Building the Kantorovich potential of six electrons on 13 sites of a triangular lattice

A finite lattice model has six electrons, at most one per site. Along two unit vectors at 60°, the sites are A (3,0), B (0,1), C (1,1), D (2,1), E (3,1), F (4,1), G (0,2), H (1,2), J (2,2), K (3,2), L (4,2), M (3,3), P (4,3):

       A
  B C D E F
   G H J K L
          M P

The Coulomb pair energy 60/r is rounded to w = 60, 35, 30, 23, 20, 17, 17, 15, 14, 13, 11 at squared distances r² = 1, 3, 4, 7, 9, 12, 13, 16, 19, 21, 28. The mean occupations are ρ = A 0.6, B 0.2, C 0.4, D 0.6, E 0.6, F 0.4, G 0.4, H 0.6, J 0.6, K 0.6, L 0.4, M 0.4, P 0.2. A plan is a mixture of configurations (lists of occupied sites) with these means, and V is the least mean repulsion of any plan. No quantum state with these occupations has less.

The pair energies are
   B  C  D  E  F  G  H  J  K  L  M  P
A 23 35 60 60 35 23 30 35 30 23 20 17
B    60 30 20 15 60 35 23 17 13 14 11
C       60 30 20 60 60 35 23 17 17 14
D          60 30 35 60 60 35 23 23 17
E             60 23 35 60 60 35 30 23
F                17 23 35 60 60 35 30
G                   60 30 20 15 17 13
H                      60 30 20 23 17
J                         60 30 35 23
K                            60 60 35
L                               60 60
M                                  60

Given any potential u on the sites, call a configuration's repulsion minus its sum of u its net energy. If c is the lowest of the 1716 net energies, averaging gives V ≥ c + Σ u_i ρ_i. Start from the Hartree potential Σ_{j≠i} w_ij ρ_j, rounded: u = A 191, B 156, C 206, D 243, E 245, F 208, G 173, H 214, J 240, K 229, L 190, M 181, P 152. The lowest is BDFHKP, with c = 445 − 156 − 243 − 208 − 214 − 229 − 152 = −757, so V ≥ −757 + 1262 = 505.

If every lowest configuration has at most k electrons in a set S, but ρ(S) > k, raising u on S by δ gains δ(ρ(S) − k), until a fuller configuration ties. Each step scans many sets for an S with a large gain. It lists the configurations that are lowest, then one that ties with them soonest and its present net energy.
1. S = AJKL has ρ = 2.2 but gets 1 from BDFHKP. ACFGJM has 2 there, at 449 − 191 − 206 − 208 − 173 − 240 − 181 = −750, so δ = 7. Now u = (198, 156, 206, 243, 245, 208, 173, 214, 247, 236, 197, 181, 152), c = −764, V ≥ 513.4.
2. S = ADEL has ρ = 2.2 but gets 1 from ACFGJM, BDFHKP. ACGJKL has 2 there, at 496 − 198 − 206 − 173 − 247 − 236 − 197 = −761, so δ = 3. Now u = (201, 156, 206, 246, 248, 208, 173, 214, 247, 236, 200, 181, 152), c = −767, V ≥ 517.
3. S = ACDEHJKM has ρ = 4.4 but gets at most 4 from ACFGJM, ACGJKL, ADFGJP, BDEHKL, BDEHKP, BDFHKP. ACEJLM has 5 there, at 522 − 201 − 206 − 248 − 247 − 200 − 181 = −761, so δ = 6. Now u = (207, 156, 212, 252, 254, 208, 173, 220, 253, 242, 200, 187, 152), c = −791, V ≥ 519.4.
4. S = EFGHJK has ρ = 3.2 but gets at most 3 from ACEJLM, ACFGJM, ACGJKL, BDEHKL, BDEHKP. CEFGJM has 4 there, at 504 − 212 − 254 − 208 − 173 − 253 − 187 = −783, so δ = 8. Now u = (207, 156, 212, 252, 262, 216, 181, 228, 261, 250, 200, 187, 152), c = −815, V ≥ 521.
5. S = ACDEHJ has ρ = 3.4 but gets 3 from ACFGJM, ACGJKL, BDEHKL, BDEHKP, CEFGJM. ACFHJM has 4 there, at 498 − 207 − 212 − 216 − 228 − 261 − 187 = −813, so δ = 2. Now u = (209, 156, 214, 254, 264, 216, 181, 230, 263, 250, 200, 187, 152), c = −821, V ≥ 521.8.
6. S = ADEJ has ρ = 2.4 but gets 2 from ACFGJM, ACFHJM, ACGJKL, BDEHKL, BDEHKP, CEFGJM. ABEHJL has 3 there, at 502 − 209 − 156 − 264 − 230 − 263 − 200 = −820, so δ = 1. Now u = (210, 156, 214, 255, 265, 216, 181, 230, 264, 250, 200, 187, 152), c = −823, V ≥ 522.2.
7. S = AEFK has ρ = 2.2 but gets 2 from ABEHJL, ACEGJL, ACFGJM, ACFHJM, ACGJKL, ADFGJM, BDEHKL, BDEHKP, CEFGJM. ACEHKP has 3 there, at 499 − 210 − 214 − 265 − 230 − 250 − 152 = −822, so δ = 1. Now u = (211, 156, 214, 255, 266, 217, 181, 230, 264, 251, 200, 187, 152), c = −825, V ≥ 522.4.

No set is short now, yet the lowest configurations still can't be mixed into ρ. Maximizing over all potentials at once, a linear program, gives u = (208, 148, 215, 261, 268, 215, 176, 230, 268, 250, 201, 187, 153), c = −825 and V ≥ 523.8. Its lowest configurations do yield a plan, which attains that bound:
probability | configuration | repulsion | sum of u
0.2 | ACEHKP | 499 | 1324
0.2 | ADFGJM | 490 | 1315
0.2 | ADGJKL | 539 | 1364
0.2 | BDEHKL | 533 | 1358
0.2 | CEFHJM | 558 | 1383
Hence V = 0.2·499 + 0.2·490 + 0.2·539 + 0.2·533 + 0.2·558 = 523.8, which is 107 below the mean field, Σ_{i<j} w_ij ρ_i ρ_j = 630.8. Relative to that 107, the gap was 18% initially, 6.4% after step 2, 2.6% after step 4, 1.5% after step 6 and 1.3% after step 7.